A conformal image of the disc, of degree 7

The region is the image of |z| < 1 under f = z + z²/2 + z³/3 + z⁴/8 + z⁵/10 + z⁶/24 + z⁷/28. Bound the lowest eigenvalue λ of the continuum −∇² with a hard wall.

Bounds are rounded outwards (lower ones down, upper ones up). Gaps and percentages come from the printed bounds.

Here f′ = 1 + z + z² + z³/2 + z⁴/2 + z⁵/4 + z⁶/4. As (1 − z)f′ = 1 − z³/2 − z⁵/4 − z⁷/4 has a positive real part, f is close-to-convex and so one-to-one (Kaplan). Pulled back to the disc, with z = r exp(iθ), the problem is −∇²ψ = λ|f′|²ψ. The area is π(1 + 1/2 + 1/3 + 1/16 + 1/20 + 1/96 + 1/112) ≤ 1.96518π, so with j = 2.4048255…, Faber–Krahn gives λ ≥ j²/1.96518 ≥ 2.942. The trial state 1 − r² gives λ ≤ 1/(1/6 + 1/24 + 1/60 + 1/480 + 1/840 + 1/5376 + 1/8064) ≤ 4.375. The torsion function solves −∇²w₁ = |f′|² term by term:

source | term of w₁ | ∫source×w₁/π
1 | (1 − r²)/4 | 99/512
r² | (1 − r⁴)/16 | 0.068107
r⁴ | (1 − r⁶)/36 | 0.035232
r⁶/4 | (1 − r⁸)/256 | 0.005409
r⁸/4 | (1 − r¹⁰)/400 | 0.003667
r¹⁰/16 | (1 − r¹²)/2304 | 0.000663
r¹²/16 | (1 − r¹⁴)/3136 | 0.000503
2r × cos θ | (r − r³)/4 × cos θ | 0.071856
2r³ × cos θ | (r − r⁵)/12 × cos θ | 0.037207
r⁵ × cos θ | (r − r⁷)/48 × cos θ | 79/6912
r⁷/2 × cos θ | (r − r⁹)/160 × cos θ | 0.003876
r⁹/4 × cos θ | (r − r¹¹)/480 × cos θ | 0.001402
r¹¹/8 × cos θ | (r − r¹³)/1344 × cos θ | 0.000531
2r² × cos 2θ | (r² − r⁴)/6 × cos 2θ | 25/1152
r⁴ × cos 2θ | (r² − r⁶)/32 × cos 2θ | 0.006648
r⁶ × cos 2θ | (r² − r⁸)/60 × cos 2θ | 0.004501
r⁸/4 × cos 2θ | (r² − r¹⁰)/384 × cos 2θ | 0.000813
r¹⁰/4 × cos 2θ | (r² − r¹²)/560 × cos 2θ | 0.000616
r³ × cos 3θ | (r³ − r⁵)/16 × cos 3θ | 0.003116
r⁵ × cos 3θ | (r³ − r⁷)/40 × cos 3θ | 0.002116
r⁷/2 × cos 3θ | (r³ − r⁹)/144 × cos 3θ | 0.000766
r⁹/4 × cos 3θ | (r³ − r¹¹)/448 × cos 3θ | 0.000290
r⁴ × cos 4θ | (r⁴ − r⁶)/20 × cos 4θ | 13/9600
r⁶/2 × cos 4θ | (r⁴ − r⁸)/96 × cos 4θ | 0.000489
r⁸/2 × cos 4θ | (r⁴ − r¹⁰)/168 × cos 4θ | 0.000370
r⁵/2 × cos 5θ | (r⁵ − r⁷)/48 × cos 5θ | 1/4608
r⁷/2 × cos 5θ | (r⁵ − r⁹)/112 × cos 5θ | 0.000164
r⁶/2 × cos 6θ | (r⁶ − r⁸)/56 × cos 6θ | 0.000080

The last column adds up to m₁ ≤ 0.47649. The disc with the same torsional rigidity πm₁ has a lower level (Kohler-Jobin), so λ ≥ j²/√(8m₁) ≥ 2.9620. Iterate −∇²wₙ₊₁ = |f′|²wₙ exactly, with mₙ = ∫|f′|²wₙ/π and m₀ = area/π. Then wₙ has the energy m₂ₙ₋₁/m₂ₙ, an upper bound, and the variance m₂ₙ₋₂/m₂ₙ − (m₂ₙ₋₁/m₂ₙ)². From below, Payne–Rayner's (∫ψ)² ≥ (4π/λ)∫ψ² gives λ²ⁿ⁺¹ ≥ 4/m₂ₙ, and Temple can use λ₂ ≥ 5.88, twice Faber–Krahn's bound (Krahn–Szegő).

n | m₂ₙ₋₁ | m₂ₙ | variance | Payne–Rayner | Temple | upper | Temple's gap/upper | time so far
1 | 0.4764823 | 0.1547043 | 3.217 | 2.9570 | 1.931 | 3.080 | 37% | 6 ms
2 | 0.05182689 | 0.01744996 | 0.045 | 2.9651 | 2.954 | 2.9701 | 0.54% | 30 ms
3 | 0.005880651 | 0.001982116 | 0.0015 | 2.9657 | 2.96634 | 2.96686 | 0.018% | 0.1 s

The best mixtures of the first two, three and four iterates put λ in [2.9600, 2.9673], [2.966722, 2.966740] and [2.966739, 2.966740]. Against the last upper bound, Faber–Krahn is 0.83% too low, and Kohler-Jobin 0.16%.